Stability against breakup of charges (+2, −1, −2, +3, −2) of masses (5, 3, 2, 1.5, 1)

Five point charges move in continuous three-dimensional space, with H = Σ pᵢ²/2mᵢ + Σᵢ<ⱼ qᵢqⱼ/rᵢⱼ and ħ = 1. Particles 1 to 5 have charges +2, −1, −2, +3, −2 and masses 5, 3, 2, 1.5, 1. E is the bottom of the spectrum, at zero total momentum. Labels such as 12 name groups of particles. Is there a bound state, and by how much?

All bounds are rounded outwards (lower ones down, upper ones up), with T rounded up. Percentages come from the printed numbers and, except the first trial function's, are rounded down.

By the HVZ theorem the continuum starts at the lowest breakup into two fragments. A trial energy proves binding only against lower bounds on those. A fragment with no attraction counts as 0, and a pair with attraction −g/r and ν = 1/mᵢ + 1/mⱼ has −g²/(2ν). Triples are bounded below by a verified local energy (Barta) or by their pairs, and quadruples by a splitting into triples. Upper bounds come from Gaussians or from their own breakups. Rounded outwards:
12: g = 2, ν = 8/15, energy −3.75
13: g = 4, ν = 0.7, energy [−11.4286, −11.4285]
15: g = 4, ν = 1.2, energy [−6.6667, −6.6666]
24: g = 3, ν = 1, energy −4.5
34: g = 6, ν = 7/6, energy [−15.4286, −15.4285]
45: g = 6, ν = 5/3, energy −10.8
123: [−11.4509, −11.4285], not shown to be below its pair 13
124: [−4.5138, −4.5000], not shown to be below its pair 24
125: [−6.8009, −6.7779], at least 1.6% below its pair 15
134: [−15.4565, −15.4285], not shown to be below its pair 34
135: [−11.4504, −11.4285], not shown to be below its pair 13
145: [−10.8140, −10.8000], not shown to be below its pair 45
234: [−16.4336, −16.3954], at least 6.2% below its pair 34
245: [−11.9543, −11.9298], at least 10% below its pair 45
345: [−17.7357, −17.6891], at least 14% below its pair 34
1234: [−19.6926, −19.1785]
1235: [−11.4538, −11.4285]
1245: [−14.6647, −14.5500]
1345: [−25.5733, −22.8995]
2345: [−17.9900, −17.6891]

The breakups are:
fragments | their charges | energy
245 + 13 | 0, 0 | [−23.3829, −23.3583]
234 + 15 | 0, 0 | [−23.1003, −23.0620]
1345 + 2 | +1, −1 | [−25.5733, −22.8995]
123 + 45 | −1, +1 | [−22.2509, −22.2285]
125 + 34 | −1, +1 | [−22.2295, −22.2064]
345 + 12 | −1, +1 | [−21.4857, −21.4391]
1234 + 5 | +2, −2 | [−19.6926, −19.1785]
2345 + 1 | −2, +2 | [−17.9900, −17.6891]
135 + 24 | −2, +2 | [−15.9504, −15.9285]
134 + 25 | +3, −3 | [−15.4565, −15.4285]
1245 + 3 | +2, −2 | [−14.6647, −14.5500]
1235 + 4 | −3, +3 | [−11.4538, −11.4285]
145 + 23 | +3, −3 | [−10.8140, −10.8000]
124 + 35 | +4, −4 | [−4.5138, −4.5000]
235 + 14 | −5, +5 | 0
The threshold is in [−25.5733, −23.3583]. If the lowest breakup has oppositely charged fragments, their 1/r tail binds them. So it's enough to get below the breakups whose fragments aren't oppositely charged, which lie at or above −23.3829 (245 + 13).

A first trial function is exp(−Σ aᵢⱼrᵢⱼ²), with a₁₂ = 0.043, a₁₃ = 9.2, a₁₅ = 0.024, a₂₄ = 0.51, a₃₄ = 0.050, a₄₅ = 3.5 and the rest zero. Its kinetic energy is (3/2)Σaν ≈ (3/2)(0.043 × 8/15 + 9.2 × 0.7 + 0.024 × 1.2 + 0.51 × 1 + 0.050 × 7/6 + 3.5 × 5/3) ≈ 19.34. Each ⟨1/r⟩ is √(8/(πΩ)), where Ω is the pair's resistance in a network of conductances aᵢⱼ: Ω₁₂ = 9.320, Ω₁₃ = 0.1084, Ω₁₄ = 8.832, Ω₁₅ = 8.996, Ω₂₃ = 9.341, Ω₂₄ = 1.862, Ω₂₅ = 2.137, Ω₃₄ = 8.845, Ω₃₅ = 9.010, Ω₄₅ = 0.2842. The potential energy is −2 × 0.5227 − 4 × 4.847 + 6 × 0.5370 − 4 × 0.5320 + 2 × 0.5221 − 3 × 1.169 + 2 × 1.092 − 6 × 0.5366 + 4 × 0.5316 − 6 × 2.993 ≈ −38.67. The total, about −19.33, is 24% short of −25.5733.

Sums of such Gaussians, with every aᵢⱼ locally optimized as a random search adds terms, under a growing cap on their widths, give in ball arithmetic the upper bounds U. Margins are relative, and rounded down.
Gaussians | U | margin below −25.5733 | below −23.3583 (no proof) | seconds
1 | −19.40 | −24.2% | −17.0% | 0.1
4 | −22.37 | −12.6% | −4.24% | 0.6
12 | −22.91 | −10.5% | −1.92% | 1.6
35 | −23.0482 | −9.88% | −1.33% | 3.5
100 | −24.5647 | −3.95% | 5.16% | 8.9
300 | −24.6293 | −3.70% | 5.44% | 38

U first passes −23.3829 with 100 Gaussians, so the system is bound. But U doesn't get below −25.5733, so no least binding energy is proved. A separate splitting of H into triples gives E ≥ −31.010, so the binding energy is at most 7.66.

In the last trial state (⟨1/r⟩ is rounded so as to raise the energy, and ⟨r⟩ is uncertified):
pairs | qᵢqⱼ | ⟨1/r⟩ | ⟨r⟩ | ⟨r⟩ of the pair alone
12 | −2 | 2.6072 | 0.576 | 0.400
13 | −4 | 3.8059 | 0.437 | 0.263
14 | +6 | 2.0858 | 0.601 | –
15 | −4 | 2.5615 | 0.575 | 0.450
23 | +2 | 2.0167 | 0.657 | –
24 | −3 | 2.2666 | 0.643 | 0.500
25 | +2 | 1.7595 | 0.743 | –
34 | −6 | 3.8321 | 0.428 | 0.292
35 | +4 | 2.0222 | 0.651 | –
45 | −6 | 2.8228 | 0.543 | 0.417
Its potential energy is thus V ≤ −49.257, and its kinetic energy is found to be T ≤ 12.254/m₁ + 4.4778/m₂ + 14.322/m₃ + 11.675/m₄ + 5.7426/m₅. For other masses the same state, best dilated, gives E ≤ −V²/(4T). That proves binding if it's below each breakup whose fragments don't have opposite charges, since a 1/r tail binds any that do. For a fragment of three or more, lighter particles keep the lower bound, and ones f times as heavy at worst multiply it by f. For example:
change | T | E ≤ | those breakups ≥ | verdict
m₁ × 0.8 | 25.244 | −24.028 | −22.834 (15 + 234) | bound
m₁ × 1.25 | 24.141 | −25.125 | −24.076 (13 + 245) | bound
m₂ × 0.8 | 25.004 | −24.258 | −23.383 (13 + 245) | bound
m₂ × 1.25 | 24.332 | −24.928 | −27.209 (15 + 234) | undecided
m₃ × 0.8 | 26.421 | −22.957 | −23.101 (15 + 234) | undecided
m₃ × 1.25 | 23.199 | −26.146 | −27.209 (15 + 234) | undecided
m₄ × 0.8 | 26.577 | −22.822 | −23.383 (13 + 245) | undecided
m₄ × 1.25 | 23.074 | −26.287 | −27.209 (15 + 234) | undecided
m₅ × 0.8 | 26.066 | −23.270 | −23.383 (13 + 245) | undecided
m₅ × 1.25 | 23.482 | −25.830 | −26.372 (13 + 245) | undecided